An off-centre donor in a parabolic dot

The confinement has ω_x = 2, ω_y = 2 and ω_z = 2. In effective atomic units and without spin, H = ½p² + 2x² + 2y² + 2(z − 3)² − 1/r. Enclose E, the lowest level with L_z = m = 1, in the 3D continuum.

Bounds, including intermediate ones, are rounded outwards (lower ones down, upper ones up). Gaps and percentages come from the printed numbers.

Expanded, H = H₀ − 1/r with H₀ = ½p² + 2ρ² + 2z² − 12z + 18, where ρ² = x² + y². Its transverse frequency is 2. Its spectrum in the sector starts at E₀ = 2·2 + 0.5·2 = 5.

Dropping the harmonic terms leaves the Coulomb level n = 2, so E ≥ −1/8. The tangent 2ρ² ≥ 1.9364 − 0.46875/ρ² turns |m| = 1 into 0.25 and n into 1.25, so dropping the well in z, E ≥ 1.6164. Giving 0.105p² to the attraction puts its level n = 2 at −0.125/0.21. Then H₀ − 0.105p² starts at 5·√0.79 ≥ 4.4440. Together, E ≥ 3.8487. From above, the trial function r e^(−λr) with nℓ = 2p has ⟨H⟩ = 0.5λ² − 0.5λ + 18 + 15/λ², and λ = 2.5 gives E ≤ 22.275.

To prove E ≥ ε, show that H − ε has no negative eigenvalue. For a share t of the kinetic energy, write H − ε = [t(p² + λ²)/2 − 1/r] + W. The bracket is diagonal in the Sturmians, which are Coulomb functions with the common exponent λ and ⟨1/r⟩ = 1. Its entries are tλn − 1, with n = radial nodes + ℓ + 1, so only the first few are negative. If W ≥ 0, then W ≥ WP(PWP)⁻¹PW for any projector P (Aronszajn), and with P on a few Sturmians that leaves a finite matrix. For one function φ, with w = ⟨s, Wφ⟩ on each Sturmian s, the determinant changes sign, so that one negative eigenvalue is lifted, if ⟨φ, Wφ⟩ + Σw²/(tλn − 1) < 0. Sturmians left out of a table have w = 0.

Take t = 0.12, λ = 3 and ε = 4.15. Then H₀ − 0.06p² starts at 5·√0.88 ≥ 4.6904. That is at least ε + tλ²/2 = 4.69, so W ≥ 0. For the single Sturmian φ with nℓ = 2p,
  Wφ = [5.28/r + 9.35 + 2ρ² + 2z² − 12z]φ.
The table has each operator's element between s and φ at λ = 1. By scaling, w is their sum with the weights 9.35/3 ≈ 3.1167, 2/3³ ≈ 0.074074, 2/3³ ≈ 0.074074 and −12/3² ≈ −1.3333, plus 5.28 for s = φ.
s (nℓ) | overlap | ρ² | z² | z | w | tλn − 1 | w²/(tλn − 1)
2p | 2 | 12 | 3 | 0 | 12.62 | −0.28 | −568.8
3p | −1 | −18 | −9/2 | 0 | −4.783 | 0.08 | 286.0
3d | 0 | 0 | 0 | 3 | −4.000 | 0.08 | 200.0
4p | 0 | 18√10/5 | 9√10/10 | 0 | 1.054 | 0.44 | 2.525
4d | 0 | 0 | 0 | −√6/2 | 1.633 | 0.44 | 6.061
4f | 0 | −8√15/5 | 8√15/5 | 0 | 0 | 0.44 | 0
5p | 0 | −6√5/5 | −3√5/10 | 0 | −0.2485 | 0.8 | 0.077
5f | 0 | 2√30/5 | −2√30/5 | 0 | 0 | 0.8 | 0
The last column and ⟨φ, Wφ⟩ = 12.62 add up to −62 < 0. That lifts the bracket's only negative entry, so E ≥ 4.15.

Now P takes all Sturmians with n ≤ N. The upper bound is Rayleigh–Ritz's in the same shells, with its own λ, and both are checked in interval arithmetic.
N | functions | λ | t | lower | upper | gap/binding | seconds, given λ
2 | 1 | 2.8 | 0.13 | 4.1 | 23 | 58 | 0.01
3 | 3 | 2.9 | 0.095 | 4.3 | 17 | 39 | 0.01
4 | 6 | 2.9 | 0.076 | 4.48 | 12.2 | 24 | 0.01
6 | 15 | 2.9 | 0.059 | 4.60 | 7.8 | 9.8 | 0.01
8 | 28 | 2.9 | 0.0521 | 4.64 | 5.9 | 3.9 | 0.02
11 | 55 | 4 | 0.0313 | 4.670 | 4.91 | 0.74 | 0.02
15 | 105 | 4 | 0.03096 | 4.6743 | 4.687 | 0.039 | 0.08
21 | 210 | 4 | 0.03094 | 4.6745222 | 4.674569 | 1.4e-4 | 0.4
29 | 406 | 4 | 0.03094 | 4.6745222 | 4.67453109 | 2.7e-5 | 1
37 | 666 | 8 | 0.0094 | 4.67453107578 | 4.67453107593 | 4.6e-10 | 1
The binding energy obeys 0.32546892407 ≤ E₀ − E ≤ 0.32546892422, and relative gaps use its lower end. The earlier lower bounds fall short of the best upper one by 1470% (free atom), 940% (tangent), 254% (shared kinetic energy) and 161% (one-function projection). For a host like ZnO (mass 0.27, permittivity 8) the energy unit is 115 meV, so this level lies about 37.4 meV below E₀.

Keeping only the lowest angular momenta, at N = 21 and the same λ, with t searched afresh:
max ℓ | its weight in ψ at N = 37 (uncertified) | lower | upper
1 | 0.0169 | 4.1 | 22
2 | 0.0666 | 4.3 | 16
3 | 0.1313 | 4.45 | 11.8
4 | 0.1777 | 4.53 | 9.1
5 | 0.1855 | 4.58 | 7.4

The best Ritz function's moments (uncertified), with the first trial's in brackets, are ⟨1/r⟩ ≈ 0.327 (1.25), ⟨ρ²⟩ ≈ 0.996 (0.960), ⟨z²⟩ ≈ 9.10 (0.240) and ⟨z⟩ ≈ 2.97 (0).

Varying a factor on the confining frequencies:
factor | E₀ | binding at least | at most
0.3 | 1.5 | 0.31496 | 0.31497
0.7 | 3.5 | 0.32284 | 0.32285
1 | 5 | 0.32546 | 0.32547
1.4 | 7 | 0.32745 | 0.32748

The sector's lowest level of H + gz is concave in g, and its slope is the mean ⟨z⟩. So the chords between lower bounds at ±g and E ≤ 4.67453107593 enclose that mean.
g | lower at g | lower at −g | mean ≥ | ≤
4 | 14.52511207610 | −9.24655520300 | 2.4 | 3.5
0.4 | 5.84383690385 | 3.46457985787 | 2.92 | 3.03
0.04 | 4.79329167097 | 4.55536403233 | 2.969 | 2.980